Ising model on the lattice of corner-sharing octahedra, with J₁, J₂, J₂′, W₁, W₂ and h

The infinite lattice of corner-sharing octahedra consists of the integer points (x, y, z) with exactly one odd coordinate, with metric R² = x² + y² + z². Each site has a spin σ = ±1, and H = Σ J σᵢσⱼ + Σ W σᵢσⱼσₖ − Σ h σᵢ, counting each pair once, with couplings labelled by symmetry class. W₁ acts on every image of the equilateral triangle (1,0,0), (0,1,0), (0,0,1) (8/3 per site). W₂ acts on every image of the right triangle (−1,0,0), (1,0,0), (0,1,0) (4 per site).

class | R² | example | pairs per site
1 | 2 | (1,0,0) to (0,1,0) | 4
2 | 4 | (0,1,0) to (2,1,0), ends share 2 class-1 neighbours | 2
2′ | 4 | (−1,0,0) to (1,0,0), ends share 4 class-1 neighbours | 1

Bound the ground-state energy per site, E₀, for (J₁, J₂, J₂′, W₁, W₂, h) = (3, 1, −3, 1, −1, 31), (6, 2, −3, −1, −1, 1) and (10, 6, 7, 3, 1, 73).

With spatial averages M = ⟨σ⟩, C = ⟨σᵢσⱼ⟩ and T = ⟨σᵢσⱼσₖ⟩, the energy per site is E = 4J₁C₁ + 2J₂C₂ + J₂′C₂′ + (8/3)W₁T₁ + 4W₂T₂ − hM. An inequality that holds in every state of a small cluster can be averaged over all the cluster's symmetry images. That makes it a linear constraint on these moments in any configuration, periodic or not. Below, a, b, c, … are the values on a cluster's sites, in order, and brackets give the classes of their pairs. Each step adds a constraint that the last optimum violates, and minimizes E again. The steps were picked from a wider search, with the final certificate known.

For (3, 1, −3, 1, −1, 31), E = −31M + 12C₁ + 2C₂ − 3C₂′ + (8/3)T₁ − 4T₂. Term by term, E ≥ −164/3 at the moments (M, C₁, C₂, C₂′, T₁, T₂) = (1, −1, −1, 1, −1, 1).
On the pair a (1,0,0), b (0,1,0) [in class 1], L₁ = ⟨(1−a)(1−b)⟩ = 1 − 2M + C₁ ≥ 0. It was −2 at the last optimum; now linear programming gives E ≥ −92/3 at (1, 1, −1, 1, −1, 1).
On (0,1,0), (2,1,0) [in class 2], L₂ = ⟨(1−a)(1−b)⟩ = 1 − 2M + C₂ ≥ 0. It was −2; now E ≥ −80/3 at (1, 1, 1, 1, −1, 1).
On the equilateral triangle a (1,0,0), b (0,1,0), c (0,0,1), add these lines, whose means follow the arrows:
  −(a + b + c) → −3M
  −(ab + ac + bc) → −3C₁
  3abc → 3T₁
Over 2³ states the least sum is −3, so L₃ = 1 − M − C₁ + T₁ ≥ 0. It was −2; now E ≥ −74/3 at (1/3, −1/3, −1/3, 1, −1, 1).
On (−1,0,0), (1,0,0), (0,1,0) [ac, bc in class 1; ab in 2′; abc in T₂], L₄ = ⟨(1−a)(1−b)(1−c)⟩ = 1 − 3M + 2C₁ + C₂′ − T₂ ≥ 0. It was −2/3; now E ≥ −22 at (1/3, −1/3, −1/3, 1, −1, 1/3).
On the square a (1,0,0), b (0,1,0), c (2,1,0), d (1,2,0) [ab, ac, bd, cd in 1; ad, bc in 2], ⟨(a+b+c+d−1)²⟩ = 5 − 8M + 8C₁ + 4C₂ ≥ 1, as the sum is odd, so L₅ = 1 − 2M + 2C₁ + C₂ ≥ 0. It was −2/3; now E ≥ −131/6 at (1/2, 0, 0, 1, −1/2, 1/2).
The certificate is E + 131/6 = (37/6)L₁ + (7/4)L₂ + (8/3)L₃ + 4L₄ + (1/4)L₅ + 7(1 − C₂′), in which no term is negative. From above, a search of periodic cells suggests σ = −1 only at (2,1,0), (2,3,0), (0,0,1), (1,2,2), (3,2,2), (0,0,3), with periods (4,0,0), (0,4,0), (0,0,4) (24-site cell). Per cell 48 of 96, 24 of 48 and 0 of 24 pairs are antiparallel, which matches the optimum, so E₀ = −131/6.
Relative to the ordering energy (a uniformly random configuration’s energy minus this one’s), 131/6, the gap went 150%, 40%, 22%, 13%, 0.76%, 0, and dropping one constraint reopens it to 28% (L₁), 16% (L₂), 22% (L₃), 9.2% (L₄) or 0.76% (L₅). For general couplings the multipliers are (36W₂ + 3h − 12J₂ − 8W₁)/6 on L₁, (4J₂ + h − 8J₁ − 8W₁ − 4W₂)/4 on L₂, 8W₁/3 on L₃, −4W₂ on L₄, (8J₁ + 4J₂ + 8W₁ + 4W₂ − h)/4 on L₅ and −J₂′ − 4W₂ on (1 − C₂′). Varying J₂′ alone, the proof holds for J₂′ ≤ 4. Above 4 the structure is beaten by σ = −1 only at (0,0,−1), (2,1,0), (0,3,0), (0,0,1), (1,2,2), (3,2,2), with periods (4,0,0), (2,4,0), (2,0,4) (24-site cell), with moments (1/2, 0, 0, 2/3, −1/2, 1/6).

For (6, 2, −3, −1, −1, 1), E = −M + 24C₁ + 4C₂ − 3C₂′ − (8/3)T₁ − 4T₂. With L₁ to L₅, E ≥ −110/3 at (−1, −1, −1, 1, 1, 1).
On (1,0,0), (0,1,0), (0,0,1) [all pairs in class 1], (a+b+c)² ≥ 1 gives L₆ = 1 + 3C₁ ≥ 0. It was −2; now E ≥ −64/3 at (−1/3, −1/3, −1, 1, 1, 1).
On (1,0,0), (0,1,0), (2,1,0) [ab, ac in 1; bc in 2], (a+b+c)² ≥ 1 gives L₇ = 1 + 2C₁ + C₂ ≥ 0. It was −2/3; now E ≥ −19 at (0, −1/3, −1/3, 1, 1, 1).
On (−1,0,0), (1,0,0), (0,1,0) [ab in class 2′; abc in T₂], ⟨(1−a)(1+b)(1+c) + (1+a)(1−b)(1+c)⟩ = 2 + 2M − 2C₂′ − 2T₂, so L₈ = 1 + M − C₂′ − T₂ ≥ 0. It was −1; now E ≥ −47/3 at (0, −1/3, −1/3, 1/3, 1, 2/3).
On (1,0,0), (0,1,0), (0,0,1) [all pairs in class 1; abc in T₁], L₉ = ⟨(1−a)(1−b)(1−c)⟩ = 1 − 3M + 3C₁ − T₁ ≥ 0. It was −1; now E ≥ −44/3 at (−1/3, −1/3, −1/3, −1/3, 1, 1).
On the sites of L₅, ⟨(a+b+c+d+1)²⟩ = 5 + 8M + 8C₁ + 4C₂ ≥ 1, so L₁₀ = 1 + 2M + 2C₁ + C₂ ≥ 0. It was −2/3; now E ≥ −13 at (0, −1/3, −1/3, 1/3, 0, 2/3).
On the tetrahedron a (−1,0,0), b (1,0,0), c (0,1,0), d (0,0,1), add:
  −(a + b) → −2M
  2cd + ac + ad + bc + bd → 6C₁
  −(acd + bcd) → −2T₁
  −2(abc + abd) → −4T₂
Over 2⁴ states the least sum is −2, so L₁₁ = 1 − M + 3C₁ − T₁ − 2T₂ ≥ 0. It was −4/3; now E ≥ −37/3 at (0, −1/3, −1/3, 1, 0, 0).
The certificate is E + 37/3 = (5/4)L₅ + (8/3)L₆ + 3L₈ + (13/6)L₉ + (11/4)L₁₀ + (1/2)L₁₁. Take σ = −1 only at (0,1,0), (1,2,0), (0,3,0), (0,0,1), (1,2,2), (0,0,3), with periods (2,0,2), (2,0,−2), (0,4,0) (12-site cell). Per cell 32 of 48, 16 of 24 and 0 of 12 pairs are antiparallel, which matches the optimum, so E₀ = −37/3.
Relative to the ordering energy, 37/3, the gap went 197%, 73%, 54%, 27%, 19%, 5.4%, 0, and dropping one constraint reopens it to 26% (L₆), 5.4% (L₉), 8.1% (L₁₀) or 5.4% (L₁₁). Dropping just L₅ or L₈ costs nothing. The simpler choice of σ = +1 only where 2x + z ≡ 0 mod 4 (6-site cell) has moments (−1/3, −1/3, 1/3, 1, 1, −1/3), so the certificate's nonzero term is L₅ = 4/3, and it lies (5/4)·(4/3) = 5/3 above the lower bound.

For (10, 6, 7, 3, 1, 73), E = −73M + 40C₁ + 12C₂ + 7C₂′ + 8T₁ + 4T₂. With L₁ to L₁₁, E ≥ −48 at (1/2, 0, 0, −1/2, −1/2, −1).
On (−1,0,0), (1,0,0) [in class 2′], L₁₂ = ⟨(1−a)(1−b)⟩ = 1 − 2M + C₂′ ≥ 0. It was −1/2, but (1/3, −1/3, 1/3, −1/3, −1, −1) still reaches −48.
On the regular octahedron a (0,0,−1), b (0,−1,0), c (−1,0,0), d (1,0,0), e (0,1,0), f (0,0,1), add:
  −8(a + b + c + d + e + f) → −48M
  2(ab + ac + ad + ae + bc + bd + bf + ce + cf + de + df + ef) → 24C₁
  −8(af + be + cd) → −24C₂′
  abc + abd + ace + ade + bcf + bdf + cef + def → 8T₁
  6(abe + abf + acd + acf + adf + aef + bcd + bce + bde + bef + cde + cdf) → 72T₂
Over 2⁶ states the least sum is −32, so L₁₃ = 4 − 6M + 3C₁ − 3C₂′ + T₁ + 9T₂ ≥ 0. It was −8; now E ≥ −363/10 at (3/10, 0, −2/5, −2/5, −7/10, −3/10).
On the sites of L₁₁, add:
  −(c + d) → −2M
  −(ac + ad + bc + bd) → −4C₁
  2ab → 2C₂′
  2(acd + bcd) → 4T₁
  −(abc + abd) → −2T₂
Over 2⁴ states the least sum is −2, so L₁₄ = 1 − M − 2C₁ + C₂′ + 2T₁ − T₂ ≥ 0. It was −4/5; now E ≥ −211/6 at (1/2, 0, 0, 2/3, −1/2, 1/6).
The certificate is E + 211/6 = (10/3)L₁ + (11/4)L₂ + (113/12)L₄ + (37/4)L₅ + (11/6)L₁₃ + (37/12)L₁₄. Take σ = −1 only at (0,0,−1), (2,1,0), (0,3,0), (0,0,1), (1,2,2), (3,2,2), with periods (4,0,0), (2,4,0), (2,0,4) (24-site cell). Per cell 48 of 96, 24 of 48 and 4 of 24 pairs are antiparallel, which matches the optimum, so E₀ = −211/6.
Relative to the ordering energy, 211/6, the gap went 36%, 36%, 3.2%, 0, and dropping one constraint reopens it to 5.2% (L₂), 6.5% (L₄), 18% (L₅), 36% (L₁₃) or 3.2% (L₁₄). Dropping just L₁ costs nothing. As C₂′ = 2/3 − (17/6)L₁ + (1/2)L₂ + (19/12)L₄ − (1/2)L₅ + (1/6)L₁₃ − (1/12)L₁₄, any configuration within ε of E₀ has 2/3 − (17/20)ε ≤ C₂′ ≤ 2/3 + (2/11)ε.

The searches whose results were kept took 1 s.